A Lovász matrix for six Pauli strings on three qubits

Each site has a spin ½ with Pauli matrices X, Y, Z, and a string is a product of these. Enclose the lowest eigenvalue E₀ of
  (a) H = Z₁ + X₂ − X₁Z₂ − Z₂Z₃ + X₁X₂Z₃ − Y₁Z₂Z₃
  (b) H = −Z₁ + X₂ − X₁Z₂ + Z₂Z₃ − X₁X₂Z₃ − 2Y₁Z₂Z₃
  (c) H = Z₁ + X₂ − 2X₁Z₂ − 2Z₂Z₃ + 3X₁X₂Z₃ − Y₁Z₂Z₃

Bounds are rounded outwards (lower ones down, upper ones up). Percentages come from the rounded numbers as printed.

(a) These terms anticommute:
  Z₁ with X₁Z₂, X₁X₂Z₃, Y₁Z₂Z₃
  X₂ with X₁Z₂, Z₂Z₃, Y₁Z₂Z₃
  X₁Z₂ with X₁X₂Z₃, Y₁Z₂Z₃
  Z₂Z₃ with X₁X₂Z₃
On any set of mutually anticommuting strings P, Σ⟨P⟩² ≤ 1, because the operator Σ⟨P⟩P has the mean Σ⟨P⟩² and squares to that same number. These inequalities can be added with weights. The weighted sets
  3 × {Z₁, X₁Z₂, X₁X₂Z₃}
  2 × {X₂, Z₂Z₃}
  2 × {Z₂Z₃, X₁X₂Z₃}
  2 × {Z₁, X₁Z₂, Y₁Z₂Z₃}
  3 × {X₂, X₁Z₂, Y₁Z₂Z₃}
add up to 5⟨Z₁⟩² + 5⟨X₂⟩² + 8⟨X₁Z₂⟩² + 4⟨Z₂Z₃⟩² + 5⟨X₁X₂Z₃⟩² + 5⟨Y₁Z₂Z₃⟩² ≤ 12. By Cauchy–Schwarz, with each squared coupling divided by its coefficient in that sum,
  ⟨H⟩² ≤ 12·(1/5 + 1/5 + 1/8 + 1/4 + 1/5 + 1/5) = 141/10,
so E₀ ≥ −3.7550.

The strings X₂, Z₂Z₃, X₁X₂Z₃, Z₁, Y₁Z₂Z₃ form an odd cycle in which only neighbours anticommute, so such sets need not be optimal. Write H = Σ hₖPₖ, in the order of H's terms. For a real symmetric N ⪰ 0, the operator Σ NₖₗPₖPₗ is a sum of squares, and the entries of anticommuting pairs drop out of it. With Nₖₗ = −5hₖhₗ for commuting pairs, take N =
  [6, −5, −3, 5, 2, −1]
  [−5, 6, 1, −2, −5, −2]
  [−3, 1, 4, −5, 2, 4]
  [5, −2, −5, 8, −2, −5]
  [2, −5, 2, −2, 7, 5]
  [−1, −2, 4, −5, 5, 6]
It is positive semidefinite, since
  xᵀNx = (1/4)(−3x₁ + x₂ + 4x₃ − 5x₄ + 2x₅ + 4x₆)² + (1/2)(2x₁ − 3x₂ + 3x₅ + 2x₆)² + (1/6)(x₁ − 2x₂ + x₄ + 3x₅)² + (1/84)(−11x₁ + 7x₂ − 5x₄)² + (1/7)(x₁ + 3x₄)².
All cross terms cancel in 5H² + Σ NₖₗPₖPₗ = 5·6 + 37. So H² ≤ 67/5 and E₀ ≥ −3.6607.

For an upper bound, take the state (unnormalized, with Z = 1 on ↑):
  (3 − 2i)|↑↑↑⟩ + i|↑↑↓⟩ − |↑↓↑⟩ + (2 − 2i)|↑↓↓⟩ + 6|↓↑↑⟩ + (1 − 2i)|↓↑↓⟩ + (−2 + i)|↓↓↑⟩ + (−1 + 5i)|↓↓↓⟩ on sites 1, 2 and 3, with ⟨Z₁⟩ = −49/95, ⟨X₂⟩ = −56/95, ⟨X₁Z₂⟩ = 52/95, ⟨Z₂Z₃⟩ = 71/95, ⟨X₁X₂Z₃⟩ = −10/19, ⟨Y₁Z₂Z₃⟩ = 44/95
This gives ⟨H⟩ = −49/95 − 56/95 − 52/95 − 71/95 − 10/19 − 44/95 = −322/95 ≤ −3.3894.

Hence −3.6607 ≤ E₀ ≤ −3.3894, a gap of 8.0% of the trial energy's depth below the spectrum's mean (at 0). Numerically (uncertified) E₀ ≈ −3.4142, so the lower bound has 91% of the slack.

(b) The weighted sets
  1 × {Z₂Z₃, X₁X₂Z₃}
  1 × {Z₁, X₁Z₂, Y₁Z₂Z₃}
  1 × {X₂, X₁Z₂, Y₁Z₂Z₃}
add up to ⟨Z₁⟩² + ⟨X₂⟩² + 2⟨X₁Z₂⟩² + ⟨Z₂Z₃⟩² + ⟨X₁X₂Z₃⟩² + 2⟨Y₁Z₂Z₃⟩² ≤ 3. By Cauchy–Schwarz,
  ⟨H⟩² ≤ 3·(1 + 1 + 1/2 + 1 + 1 + 4/2) = 39/2,
so E₀ ≥ −√78/2 ≥ −4.4159.

With Nₖₗ = −5hₖhₗ for commuting pairs, take N =
  [6, 5, 2, 5, 1, 2]
  [5, 7, 0, 1, 5, −3]
  [2, 0, 3, 5, −3, 5]
  [5, 1, 5, 10, −6, 10]
  [1, 5, −3, −6, 10, −10]
  [2, −3, 5, 10, −10, 13]
It is positive semidefinite, since
  xᵀNx = (1/3)(2x₁ + 3x₃ + 5x₄ − 3x₅ + 5x₆)² + (1/15)(5x₁ + 3x₂ + 5x₄ − 3x₅ + 5x₆)² + (1/3)(3x₁ + 4x₂ + 4x₅ − 3x₆)² + (1/15)(4x₂ + x₅)² + x₅².
All cross terms cancel in 5H² + Σ NₖₗPₖPₗ = 5·9 + 49. So H² ≤ 94/5 and E₀ ≥ −4.3359.

For an upper bound, take the state:
  (2 + 2i)|↑↑↑⟩ + (4 + i)|↑↑↓⟩ − 7|↑↓↑⟩ + (−1 + i)|↑↓↓⟩ − 2|↓↑↑⟩ + (2 − 2i)|↓↑↓⟩ + (3 + 4i)|↓↓↑⟩ − |↓↓↓⟩ on sites 1, 2 and 3, with ⟨Z₁⟩ = 1/3, ⟨X₂⟩ = −25/57, ⟨X₁Z₂⟩ = 22/57, ⟨Z₂Z₃⟩ = −14/19, ⟨X₁X₂Z₃⟩ = 12/19, ⟨Y₁Z₂Z₃⟩ = 43/57
This gives ⟨H⟩ = −1/3 − 25/57 − 22/57 − 14/19 − 12/19 − 2·(43/57) = −230/57 ≤ −4.0350.

Hence −4.3359 ≤ E₀ ≤ −4.0350, a gap of 7.5% of the trial energy's depth below the spectrum's mean (at 0). Numerically E₀ ≈ −4.0600, so the lower bound has 92% of the slack.

(c) The weighted sets
  2 × {Z₁, X₁Z₂, X₁X₂Z₃}
  3 × {Z₂Z₃, X₁X₂Z₃}
  2 × {X₂, X₁Z₂, Y₁Z₂Z₃}
add up to 2⟨Z₁⟩² + 2⟨X₂⟩² + 4⟨X₁Z₂⟩² + 3⟨Z₂Z₃⟩² + 5⟨X₁X₂Z₃⟩² + 2⟨Y₁Z₂Z₃⟩² ≤ 7. By Cauchy–Schwarz,
  ⟨H⟩² ≤ 7·(1/2 + 1/2 + 4/4 + 4/3 + 9/5 + 1/2) = 1183/30,
so E₀ ≥ −6.2796.

With Nₖₗ = −4hₖhₗ for commuting pairs, take N =
  [6, −4, −7, 8, 2, 0]
  [−4, 10, 0, 0, −12, −8]
  [−7, 0, 14, −16, 5, 7]
  [8, 0, −16, 19, −5, −8]
  [2, −12, 5, −5, 17, 12]
  [0, −8, 7, −8, 12, 10]
It is positive semidefinite, since
  xᵀNx = (2/5)(−2x₁ + 5x₂ − 6x₅ − 4x₆)² + (1/65)(−14x₁ + 25x₃ − 25x₄ + 13x₅ + 12x₆)² + (1/234)(18x₁ − 21x₃ + 34x₄ − 8x₆)² + (5/18)(3x₃ − 4x₄ + 2x₆)².
All cross terms cancel in 4H² + Σ NₖₗPₖPₗ = 4·20 + 76. So H² ≤ 39 and E₀ ≥ −√39 ≥ −6.2450.

For an upper bound, take the state:
  (4 − 2i)|↑↑↑⟩ + |↑↑↓⟩ − 2|↑↓↑⟩ − 2|↑↓↓⟩ + 6|↓↑↑⟩ − |↓↑↓⟩ + (−2 + i)|↓↓↑⟩ + (3 − i)|↓↓↓⟩ on sites 1, 2 and 3, with ⟨Z₁⟩ = −23/81, ⟨X₂⟩ = −50/81, ⟨X₁Z₂⟩ = 50/81, ⟨Z₂Z₃⟩ = 59/81, ⟨X₁X₂Z₃⟩ = −2/3, ⟨Y₁Z₂Z₃⟩ = 32/81
This gives ⟨H⟩ = −23/81 − 50/81 − 2·(50/81) − 2·(59/81) + 3·(−2/3) − 32/81 = −485/81 ≤ −5.9876.

Hence −6.2450 ≤ E₀ ≤ −5.9876, a gap of 4.3% of the trial energy's depth below the spectrum's mean (at 0). Numerically E₀ ≈ −6.0308, so the lower bound has 83% of the slack.